Temple's bound for H₅⁴⁺ as a piece of the face-centred cubic lattice

Nuclei 1–5, each of charge 1, are fixed at (0,0,1), (0,1,0), (0,2,1), (1,0,2) and (2,1,2), in units of 3/√2. An electron in ℝ³, at distances r₁, …, r₅ from them, has H = −½Δ − 1/r₁ − … − 1/r₅ in atomic units. We enclose its ground energy E from a trial function's mean ⟨H⟩ and variance σ².

Bounds are rounded outwards (lower ones down, upper ones up), and gaps come from the printed numbers. Each basis's ⟨H⟩ and Eckart's numerator are rounded up, and ρ and Eckart's denominator down.

The point group is C₁, and no two sites are equivalent. The distances, which the sums use unrounded, are
site | to 1 | to 2 | to 3 | to 4 | to 5 | others' charge/distance, summed | ⟨H⟩ in its 1s orbital
1 | 0 | 3 | 4.24 | 3 | 5.20 | 1.09 | −1.59
2 | 3 | 0 | 3 | 5.20 | 6 | 1.03 | −1.52
3 | 4.24 | 3 | 0 | 5.20 | 5.20 | 0.954 | −1.45
4 | 3 | 5.20 | 5.20 | 0 | 3 | 1.05 | −1.54
5 | 5.20 | 6 | 5.20 | 3 | 0 | 0.885 | −1.38

If ρ is at most the next level, then ⟨(H−E)(H−ρ)⟩ ≥ 0, so E ≥ ⟨H⟩ − σ²/(ρ − ⟨H⟩) once ⟨H⟩ < ρ. Birman–Schwinger with N Sturmian shells on each of the 5 sites and a bounded tail certifies these floors under the first three levels:
N | lowest | second | third | time
2 | −2.75 | −2.74 | −2.73 | 30 ms
4 | −1.86 | −1.78 | −1.72 | 50 ms
6 | −1.75 | −1.62 | −1.53 | 0.2 s
8 | −1.73 | −1.59 | −1.49 | 1.2 s
9 | −1.721 | −1.580 | −1.481 | 3.0 s
So take ρ = −1.58.

As a first trial function u, add up
2e^(−0.1r₁²) + 10e^(−0.8r₁²);
e^(−0.1r₂²) + 6e^(−0.8r₂²);
e^(−0.1r₃²) + 3e^(−0.8r₃²);
e^(−0.1r₄²) + 7e^(−0.8r₄²);
2e^(−0.8r₅²).
With T = −½Δ and V = T − H, normalized u has ⟨T⟩ = 0.3620, ⟨V⟩ = 1.9794, ‖Tu‖² = 0.558, 2⟨Tu,Vu⟩ = 2.234 and ⟨V²⟩ = 4.657. So ⟨H⟩ is in [−1.6175, −1.6174] and σ² = ‖Hu‖² − ⟨H⟩² ≈ 0.558 − 2.234 + 4.657 − 2.616, from unrounded integrals, is at most 0.365, which gives E ≥ −1.6175 − 0.365/0.0374 ≥ −11.4.

Now give each site Gaussians with exponents 0.02×2.5ʲ, j = 0–31 for s, 1–10 for p, 1–6 for d and 2–4 for f; the interval integrals take 9.1 s. Temple uses the Ritz vector, and Lehmann's bound is Temple's maximized over the basis, which grows in j or in angular momentum, whichever gives the smaller σ². The split is the percentage of σ² within 0.12 of a site, from 0.12 to 1.2, and beyond 1.2 (uncertified).
basis | size | ⟨H⟩ | σ² ≤ | split | Temple | Lehmann | its gap/(−E)
s, j≤3 | 20 | −1.623 | 0.282 | 32/52/16 | −8.19 | −7.90 | 367%
s, j≤6 | 35 | −1.675 | 0.218 | 74/16/10 | −3.97 | −3.71 | 119%
s, j≤10 | 55 | −1.676 | 0.0675 | 57/12/31 | −2.38 | −2.35 | 39%
s, j≤15 | 80 | −1.676 | 0.0329 | 13/23/64 | −2.02 | −2.00 | 19%
sp, j≤15 | 230 | −1.7088 | 0.00701 | 52/7/41 | −1.764 | −1.761 | 3.1%
sp, j≤20 | 255 | −1.7088 | 0.00380 | 11/13/76 | −1.739 | −1.735 | 1.5%
spd, j≤20 | 405 | −1.71081 | 0.000691 | 54/7/39 | −1.7161 | −1.7158 | 0.29%
spd, j≤25 | 430 | −1.71081 | 0.000362 | 11/13/76 | −1.7136 | −1.7133 | 0.15%
spdf, j≤25 | 535 | −1.710917 | 6.43×10⁻⁵ | 60/9/31 | −1.71141 | −1.71137 | 0.026%
spdf, j≤31 | 565 | −1.710917 | 2.94×10⁻⁵ | 12/20/68 | −1.71115 | −1.71111 | 0.011%
In the last row Temple's bound is 2.94×10⁻⁵/0.131 ≈ 0.00022 under ⟨H⟩, and beats the Sturmian floor −1.721.

Raising the top exponent from 4.9 to 191 divides σ² by 3.2 and lifts Temple's bound by 1.6, while the unrounded ⟨H⟩ moves by 0.002. A missing cusp costs variance in proportion to (charge × ψ)² at the site. The best ψ has |ψ| = 0.37 at {1}, |ψ| = 0.24 at {2}, |ψ| = 0.13 at {3}, |ψ| = 0.24 at {4} and |ψ| = 0.071 at {5}, which, counting every site, predicts shares of 50%, 21%, 6%, 21% and 2%; within 0.12 of the sites, the row s, j≤6 has 51%, 20%, 5%, 22% and 2%.

Leaving out some of the 565 functions moves the two unrounded bounds as follows:
left out | ⟨H⟩ rises by | Lehmann falls by
j>10 | 6.8×10⁻⁶ | 0.24
exponents up to 0.05 | 1.0×10⁻⁶ | 1.1×10⁻⁵
p | 0.0026 | 0.050
d | 0.0013 | 0.016
f | 0.00011 | 0.0019
those on {1} | 0.028 | 0.20
those on {2} | 0.011 | 0.010
those on {3} | 0.0037 | 0.0059
those on {4} | 0.011 | 0.0080
those on {5} | 0.0011 | 0.0021

The second level's floor from N = 4, −1.78, is under E itself and can't serve as ρ. With ρ = −1.62 from N = 6, Temple's last gap would be 0.00032 in place of 0.00022. Lehmann's method with two levels under ρ = −1.49 gives E ≥ −1.71103. Its floor for the second level, with the second Ritz value, puts that level in [−1.56629, −1.56605], which is [0.14462, 0.14498] above E. By Eckart's inequality, at most (⟨H⟩ − E)/(ρ − E) ≤ 0.00012/0.131 ≤ 0.00092 of the last Ritz vector's squared norm lies outside the true state. Altogether −1.71103 ≤ E ≤ −1.710917.